Density-matrix conditions for a ring of 7 sites with bonds to first and second neighbours in the Hubbard model

The seven sites have one orbital each, and the 14 bonds are 1–2–…–7, 1–3, 1–6, 1–7, 2–4, 2–7, 3–5, 4–6 and 5–7. The Hamiltonian is H = −t Σ hᵢⱼ + U Σ nᵢ↑nᵢ↓, where hᵢⱼ = Σσ (c†ᵢσ cⱼσ + h.c.) hops along a bond. Here t = 1 and U = 4, so energies are in units of t.

We bound E₀, the lowest energy of this finite lattice model with six electrons and any spin, by minimizing ⟨H⟩ under conditions that every two-electron density matrix obeys. The dual solutions are verified in interval arithmetic.

Bounds are rounded outwards (lower ones down, upper ones up). Gaps, gains and their percentages come from the printed numbers, and those marked ≤ are rounded up.

The one-electron levels are −4, −0.802 (twice), 0.555 (twice) and 2.247 (twice), so six free electrons close a shell below a gap of 1.357. The best determinant found, which breaks spin symmetry with |n↑ − n↓| up to 0.66, gives E₀ ≤ −6.380 and a Lanczos vector of spin 0 over 1225 determinants gives E₀ ≤ −7.583, a correlation energy of 1.203.

Averaged over spin rotations and the 14 permutations of the sites that preserve H, the one- and two-electron density matrices have 68 distinct entries, which fix ⟨H⟩ and are tied by ⟨Σnᵢ⟩ = 6 and ⟨c†c(Σnᵢ − 6)⟩ = 0. Condition D asks for ⟨A†A⟩ ≥ 0 for every combination A of products cc, which gives blocks of 28 singlet and 21 triplet pairs. Alone, it lets all 15 electron pairs take the ground state of two electrons with the one-body terms divided by 5. That energy is at least −1.4228 for a singlet and −0.9604 for a triplet, so E₀ ≥ 15×(−1.4228) = −21.3420. This puts 5.52 electrons in one orbital.

Q does the same for c†c†, and G for c†c less a constant, with 49 charge and 49 spin operators. T1 and T2 ask for ⟨A†A + AA†⟩ ≥ 0 with A made of ccc or of c†cc, in which three-electron terms cancel; T2 has 343 spin-½ and 147 spin-3/2 operators. Symmetry splits the blocks further.

conditions | largest block | seconds | E₀ ≥ | gap/correlation energy
DQ | 16 | 0.06 | −9.026 | 120%
DG | 25 | 0.1 | −7.946 | 30%
DQG | 25 | 0.1 | −7.923 | 28%
DQG + T1 | 56 | 0.3 | −7.753 | 14%
DQG + T2 terms within a bond | 46 | 0.2 | −7.923 | 28%
DQG + T2 terms on any two sites | 67 | 0.2 | −7.888 | 25%
DQG + T1 + T2 | 172 | 2.3 | −7.667 | 7.0%

The optima found violate the missing conditions by these lowest eigenvalues, for A with a unit vector of coefficients over distinct products of spin orbitals.

optimum | Q (singlet, triplet) | G (charge, spin) | T1 (spin ½, 3/2) | T2 (spin ½, 3/2)
D | −1.8, −1.8 | −1.2, −11 | −1.9, −1.9 | −11, −11
DQ | imposed | −0.28, −0.28 | −0.11, −0.079 | −0.39, −0.34
DG | −0.046, ≥ 0 | imposed | −0.051, −0.011 | −0.062, −0.024
DQG | imposed | imposed | −0.023, −0.0087 | −0.037, −0.024
DQG + T1 | imposed | imposed | imposed | −0.012, −0.0073

A most violated T2 operator at the DQG optimum has 1%, 33% and 66% of its weight on one, two and three sites. Of the 0.256 that T1 and T2 gain together, T1 alone brings 66% and T2 within bonds 0%. Taking one block out of DQG lowers its unrounded bound by 0.247 for G's spin block, 0.185 for D's singlets, 0.113 for G's charge block, 0.023 for Q's singlets and 0.012 for D's triplets, and by under 0.001 for Q's triplets. Some of the uncertified optimal moments compare with the symmetry-averaged trial state's as follows.

moment | DQ | DQG | all five | trial state
⟨n₁↑n₁↓⟩ | 0.034 | 0.060 | 0.076 | 0.083
⟨h₁₂⟩ | 1.095 | 0.989 | 1.042 | 1.077
⟨h₁₃⟩ | 0.329 | 0.384 | 0.358 | 0.338
⟨S₁·S₂⟩ | −0.438 | −0.250 | −0.253 | −0.259
⟨S₁·S₃⟩ | 0.003 | −0.014 | 0.013 | 0.029
natural occupation 2 | 1.799 | 1.686 | 1.745 | 1.788
natural occupation 3 | 1.799 | 1.686 | 1.745 | 1.788
natural occupation 4 | 0.157 | 0.279 | 0.220 | 0.180
natural occupation 5 | 0.157 | 0.279 | 0.220 | 0.180

As the electron number N varies, the first three rungs give these lower bounds.

N | best determinant | trial spin | E₀ ≤ | DQ | DG | DQG | last gap/correlation energy
2 | −7.42857 | 0 | −7.59659 | −7.59660 | −7.59660 | −7.59660 | ≤0.01%
3 | −7.688 | 1/2 | −7.990 | −8.360 | −8.087 | −8.087 | 32%
4 | −7.889 | 1 | −8.336 | −8.936 | −8.529 | −8.504 | 38%
5 | −7.354 | 1/2 | −8.135 | −9.167 | −8.553 | −8.499 | 47%
6 | −6.380 | 0 | −7.583 | −9.026 | −7.946 | −7.923 | 28%
7 | −4.202 | 1/2 | −5.255 | −7.127 | −6.234 | −6.078 | 78%
8 | −1.628 | 1 | −2.607 | −4.195 | −3.733 | −3.355 | 76%